Closed-form bounds for a C₂₂H₁₆ hydrocarbon with four hexagons in the Hubbard model

The molecule is C₂₂H₁₆, with the SMILES C=C1C=CC=CC1=CC1=CC2=CC=CC=C2C2=CC=CC=C12. Its 22 carbons, numbered in that order, have one π orbital each, and the 25 bonds are 1–2–…–22, 2–7, 9–22, 11–16 and 17–22. The Hamiltonian is H = −t Σ hᵢⱼ + U Σ nᵢ↑nᵢ↓, where hᵢⱼ = Σσ (c†ᵢσ cⱼσ + h.c.) hops along a bond. Here t = 1 and U = 1, so energies are in units of t.

We bracket E₀, the lowest energy of this finite lattice model with 22 π electrons, from the bond graph and its spectrum. Working figures are rounded, while bounds come from interval arithmetic.

Bounds are rounded outwards (lower ones down, upper ones up), and working figures to the nearest. Gaps and percentages come from the printed bounds, and a percentage after “at least” is rounded down.

The graph is bipartite, with the 11 atoms 1, 3, 5, 7, 9, 11, 13, 15, 17, 19 and 21 on one sublattice and 11 on the other, so by Lieb's theorem the ground state has spin 0. Its adjacency matrix A has no zero eigenvalues, and the eigenvalues are ±x, where y = x² solves y¹¹ − 25y¹⁰ + 265y⁹ − … − 25 = 0. So x = 2.4854, 2.2146, 1.9568, 1.6888, 1.3193, 1.2765, 1.2107, 1.1124, 0.7807, 0.7123 and 0.2179. Dropping the repulsion gives E₀ ≥ −2Σx ≥ −29.951.

At half filling the repulsion equals 0.5Σ(nᵢ − 1)². Shared equally among each atom's bonds, it leaves 25 dimers, whose lowest states are singlets at w/2 − √(w²/4 + 4), with w the mean of 1/degree over the two ends.

degrees | bonds | w | energy ≥
1 and 3 | 1 | 2/3 | −1.6943
2 and 2 | 9 | 1/2 | −1.7656
2 and 3 | 10 | 5/12 | −1.8025
3 and 3 | 5 | 1/3 | −1.8403

These add up to −44.8112, worse than dropping the repulsion. Give each atom all of its repulsion and half of each hop. Its d neighbours act as one orbital with hopping √d/2, so that star's lowest energy is 0.25 − √(0.0625 + d). With one of degree 1, 14 of degree 2 and seven of degree 3, E₀ ≥ −0.7808 − 14×1.1862 − 7×1.5000 = −27.8876.

Langer and Mattis's bound splits H − 5.5 by spin, into two copies of Tσ + 0.25Σsᵢ(nᵢσ − ½), where Tσ is one spin's hopping and sᵢ = 2nᵢ,−σ − 1 = ±1 is conserved. With s the diagonal matrix of those signs, each is at least −½tr√(A² + 0.0625 − 0.25(As + sA)). Changing sign on one sublattice reverses only the last term, so by concavity it can be dropped:
E₀ ≥ 5.5 − tr√(A² + 0.0625) ≈ 5.5 − 2(2.4979 + 2.2287 + 1.9727 + 1.7072 + 1.3428 + 1.3008 + 1.2362 + 1.1401 + 0.8198 + 0.7549 + 0.3316) = −25.1654, and the certified bound is E₀ ≥ −25.166.

From above, the free determinant has double occupancy 1/4 on each atom, so E₀ ≤ 5.5 − 2Σx ≤ −24.450.

The free determinant Φ can also be mixed with Σ(nᵢ↑ − ½)(nᵢ↓ − ½)Φ. Φ's bond orders pᵢⱼ = (sign A)ᵢⱼ run from 0.412 on 2–7 to 0.766 on 3–4. Before rounding, they have Σp⁴ = 3.892 over all pairs and Σp³ = 5.818 over bonds. By Wick's theorem the new state has norm² v = (22 + 2×3.892)/16 = 1.862, and lies (29.951 + 2×5.818)/(4v) = 5.584 above Φ. This two-state mixture has about −24.451 + 2.792 − √(2.792² + v), and gives E₀ ≤ −24.766.

With the two-state mixture, −25.166 ≤ E₀ ≤ −24.766, a gap of 1.6% of that state's binding energy from separate atoms. A matrix-product state of bond dimension 200 reaches −24.814, so at least 12% of that gap is on the upper side. The ground state is also a trial state at any other U′, with energy E₀ + (U′ − 1)D, where D = Σ⟨nᵢ↑nᵢ↓⟩. Langer and Mattis's bound is −29.951 at U′ = 0 and −21.481 at U′ = 2, so (−21.481 + 24.814)/1 ≤ D ≤ (−24.814 + 29.951)/1. The mean double occupancy D/22 therefore lies between 0.151 and 0.234.